Four polarized electrons on a sphere around a monopole

Four polarized electrons move on a continuous sphere of radius R = 0.5 bohr, pierced evenly by five flux quanta (all Landau levels, no Zeeman term). In units of R and ħ²/mR², and with kinetic momenta π, H = Σ½πᵢ² + ΣV over six pairs, with V = 0.5/r along the chord r. E is the lowest level with L = 0.

Bounds are rounded outwards (lower ones down, upper ones up). Gaps come from the printed numbers.

Shells l = 5/2, 7/2, 9/2, 11/2, … have energies 1.25, 4.75, 9.25, 14.75, … This symmetry first occurs in the configuration (5/2)⁴, and has 1, 3, 1, 1, 2, 1, 3, … multiplets at kinetic energies 5, 12, 13, 15.5, 16.5, 19, 20, … So r ≤ 2 gives E ≥ 5 + 6 × 0.25 = 6.5.

In Legendre polynomials 1/r = ΣPₖ and r = 4/3 − (4/5)P₁ − (4/21)P₂ − (4/45)P₃ − (4/77)P₄ − … By exchange symmetry and angular momentum J, that state and the first of some other symmetries have these numbers of pairs.
pair | J | ⟨1/r⟩ = ⟨P₀⟩ + ⟨P₁⟩ + … | ⟨r⟩ | L = 0 | L = 2 | L = 4
(5/2)², antisymmetric | 0 | 1 − 5/7 + 5/14 − 5/42 + 1/42 + … = 6/11 | 24/13 | 4/3 | 1/3 | 1/3
(5/2)², antisymmetric | 2 | 1 − 23/49 + 1/28 + 29/588 − 1/84 + … = 325/539 | 1700/1001 | 5/3 | 8/3 | 5/3
(5/2)², antisymmetric | 4 | 1 + 5/49 − 5/28 − 95/1764 − 1/252 + … = 4199/4851 | 1292/1001 | 3 | 3 | 4
For L = 0, first order is 5 + 0.5 × (0.7273 + 1.0049 + 2.5968), so E ≤ 7.165. Bazley's V ≥ Π(ΠV⁻¹Π)⁻¹Π, with Π projecting on this configuration, puts 1/⟨r⟩ for ⟨1/r⟩, giving 5 + 0.5 × (0.7222 + 0.9814 + 2.3243) ≈ 7.014. The untouched levels start at 12, so E ≥ 7.013.

Projecting V + c on all products under a kinetic cut leaves the others above cut − 6c. For example 1/(V + 3.8) ≈ 0.235 − 0.0217P₁ − 0.0177P₂ − 0.0149P₃ − … Against Rayleigh–Ritz there, relative to the Coulomb shift 2.16:
cut | multiplets | c | lower | upper | gap | time
16.5 | 6 | 1.5 | 7.147 | 7.161 | 0.65% | 0.13 s
22 | 15 | 2.4 | 7.1541 | 7.1591 | 0.23% | 0.35 s
30 | 32 | 3.8 | 7.1562 | 7.1588 | 0.12% | 1.6 s
At the last cut c = 0 would give 7.1494. Altogether 7.1562 ≤ E ≤ 7.1588. In the trial state's main configurations, the projected (and trial) state has weight 0.999 (0.999) in (5/2)⁴, and its pairs average P₁ ≈ −0.241 (−0.241), P₂ ≈ −0.004 (−0.004) and P₃ ≈ −0.040 (−0.040).

The same method encloses those other symmetries' lowest levels.
symmetry | first in | first order | lowest level | against E
L = 2 | (5/2)⁴ | 5 + 0.5 × (0.1818 + 1.6079 + 2.5968) ≈ 7.193 | [7.1792, 7.1829] | 0.0204 to 0.0267 above
L = 4 | (5/2)⁴ | 5 + 0.5 × (0.1818 + 1.0049 + 3.4624) ≈ 7.325 | [7.3043, 7.3077] | 0.1455 to 0.1515 above